Temple's bound by hand for the lowest S level of charges −2, −1, +4 with masses 2, 3, 12

Particles 1, 2 and 3 have charges −2, −1, +4 and masses 2, 3, 12, and move in continuous space. With ħ = 1,
H = p₁²/4 + p₂²/6 + p₃²/24 − 8/r₁ − 4/r₂ + 2/r₁₂,
where r₁ and r₂ are measured from particle 3 and p₃ = −p₁ − p₂.
The S sector has L = 0 and even parity. Its continuum starts at E∞ = −384/7, the 1s energy of the pair (1, 3), whose reduced mass is 12/7. Enclose its lowest level E₁ with a single exponential, relative to the binding energy B = E∞ − E₁.

Bounds are rounded outwards (lower ones down, upper ones up). Gaps and the final percentages come from the printed numbers.

Removing the recoil. Particle 3's kinetic energy and a share of particle 1's attraction form a hydrogenic problem, so p₃²/24 − 1.14/r₁ ≥ −12 × 1.14²/2. That leaves an atom with a fixed centre:
H ≥ H′ = p₁²/4 + p₂²/6 − 6.86/r₁ − 4/r₂ + 2/r₁₂ − 7.7976

The next level. Removing the positive term 2/r₁₂ lowers the first levels to −78.8572 (1s1s), −60.8572 (1s2s) and −57.5238… (1s3s). On 1s1s and 1s2s, r₁₂ has the matrix D ≈ [0.17117, −0.038976; −0.038976, 0.51400], and by Cauchy–Schwarz 1/r₁₂ is at least the operator that is D⁻¹ on them and 0 elsewhere (Bazley's projection). Adding 2D⁻¹ to their energies gives [−66.9676, 0.9016; 0.9016, −56.8978], with eigenvalues −67.048 and −56.818. 1s3s and the higher states stay put, so, rounding down, E₂ ≥ −57.53. With no level in between, (H − E₁)(H + 57.53) ≥ 0, which is Temple's E₁ ≥ ⟨H⟩ − σ²/(−57.53 − ⟨H⟩) for a state with ⟨H⟩ < −57.53 and variance σ².

An uncorrelated function. Take φ = exp(−13.5r₁ − 6.5r₂), with θᵢ the angle at particle i:
Hφ/φ = −1487/24 − 0.125/r₁ − 31/(24r₂) + 2/r₁₂ − 7.3125 cos θ₃.
Here ⟨1/r₁⟩ = 13.5, ⟨1/r₂⟩ = 6.5, ⟨1/r₁₂⟩ ≈ 5.350 and ⟨cos θ₃⟩ = 0, so ⟨H⟩ ≈ −61.9583 − 1.6875 − 8.3958 + 10.7000 = −61.3416, which rounds up to −61.34. Also ⟨1/r₁₂²⟩ ≈ 50.05, ⟨1/r₁²⟩ = 364.5, ⟨1/(r₁r₁₂)⟩ = 502281/6400, ⟨1/r₂²⟩ = 84.5, ⟨1/(r₂r₁₂)⟩ = 305721/6400, ⟨cos² θ₃⟩ = 1/3 and ⟨cos θ₃/r₁₂⟩ ≈ 0.9625. The covariances of 1/r₁, 1/r₂, 1/r₁₂ and cos θ₃ are
[182.3, 0, 6.256, 0; 0, 42.25, 12.99, 0; 6.256, 12.99, 21.43, 0.9625; 0, 0, 0.9625, 0.3333].
Weighted by the coefficients in Hφ/φ, the diagonal gives 2.85 + 70.49 + 85.72 + 17.82 and the cross terms −98.40, so σ² ≈ 78.5. Subtracting 78.5/3.81 gives −82.0 ≤ E₁ ≤ −61.34.

A correlated function. Take φ = exp(−13.5r₁ − 8r₂ + 0.6r₁₂):
Hφ/φ ≈ −66.640 − 0.125/r₁ − 2/(3r₂) + 1.5/r₁₂ + 4.05 cos θ₁ + 1.6 cos θ₂ − 9 cos θ₃.
Here ⟨1/r₁⟩ ≈ 13.22, ⟨1/r₂⟩ ≈ 7.525, ⟨1/r₁₂⟩ ≈ 5.737, ⟨cos θ₁⟩ ≈ 0.4694, ⟨cos θ₂⟩ ≈ 0.7922 and ⟨cos θ₃⟩ ≈ −0.03521, so ⟨H⟩ ≈ −66.640 − 1.653 − 5.017 + 8.606 + 1.901 + 1.268 + 0.317 = −61.218, which rounds up to −61.2. The covariances of 1/r₁, 1/r₂, 1/r₁₂, cos θ₁, cos θ₂ and cos θ₃ are
[177, −0.643, 8.57, −1.73, 1.07, 0.130; −0.643, 57.9, 14.5, 1.07, −1.07, 0.0477; 8.57, 14.5, 23.6, −0.346, −0.584, 1.07; −1.73, 1.07, −0.346, 0.259, −0.0432, −0.216; 1.07, −1.07, −0.584, −0.0432, 0.107, −0.0794; 0.130, 0.0477, 1.07, −0.216, −0.0794, 0.330].
Weighted by the coefficients in Hφ/φ, the diagonal gives 2.77 + 25.73 + 53.10 + 4.25 + 0.27 + 26.73 and the cross terms −52.05, so σ² ≈ 60.8. Subtracting 60.8/3.67 gives −77.8 ≤ E₁ ≤ −61.2.

For scale, a separate calculation with 126 Hylleraas terms gives −61.64091 ≤ E₁ ≤ −61.64056, whose upper end gives B ≈ 6.78. These are several choices of exp(−αr₁ − βr₂ + γr₁₂), some tuned on a coarse grid:
choice | α, β, γ | E₁ ≤ | σ² | E₁ ≥ | gap/B
hydrogenic | 96/7, 9.6, 0 | −60.0274 | 121.3 | −108.6 | 7.2
tuned for ⟨H⟩ at γ = 0 | 13.5, 7, 0 | −61.34 | 78.6 | −82.0 | 3.0
tuned for Temple at γ = 0 | 13.5, 6.5, 0 | −61.34 | 78.5 | −82.0 | 3.0
tuned for ⟨H⟩ | 13.5, 7, 0.2 | −61.35 | 69.7 | −79.6 | 2.7
tuned for Temple | 13.5, 8, 0.6 | −61.2 | 60.8 | −77.8 | 2.4
exact cusps | 96/7, 9.6, 2.4 | −59.629 | 179 | −145.0 | 13

One more term, ψ = (1 + t f) exp(−13.5r₁ − 8r₂ + 0.6r₁₂), with t chosen for the lower bound:
f | t | E₁ ≤ | σ² | E₁ ≥ | gap/B
r₁₂² | −0.93 | −61.19 | 52.5 | −75.6 | 2.1
r₁r₂ cos θ₃ | 3.5 | −61.4 | 41.3 | −72.1 | 1.6
(r₁ − r₂)² | 0.86 | −61.3 | 53.8 | −75.6 | 2.1
r₁r₂ | −0.71 | −61.205 | 58.77 | −77.2 | 2.4
r₂² | 6.3 | −61.08 | 44.2 | −73.6 | 1.8
The table leaves out f = r₁₂, r₁, r₂ and (r₁₂ − r₂), each of which removes under 3% of the lower bound's error. For f = r₁r₂ cos θ₃, in Lehmann's form, E₁ ≥ −57.53 + ‖(H + 57.53)ψ‖²/⟨ψ|H + 57.53|ψ⟩ ≈ −57.53 − (74.42 − 10.10t + 1.407t²)/(3.686 + 0.1197t − 0.01836t²), which at t = 3.5 is at least −72.1.

Measured from −61.64056, that function's upper bound is 3.5% of B higher and its lower bound 150% lower, against 250% without repulsion. Bazley's small matrix itself gives E₁ ≥ −67.05, which is 80% lower, and so beats every Temple bound from these one- and two-term functions.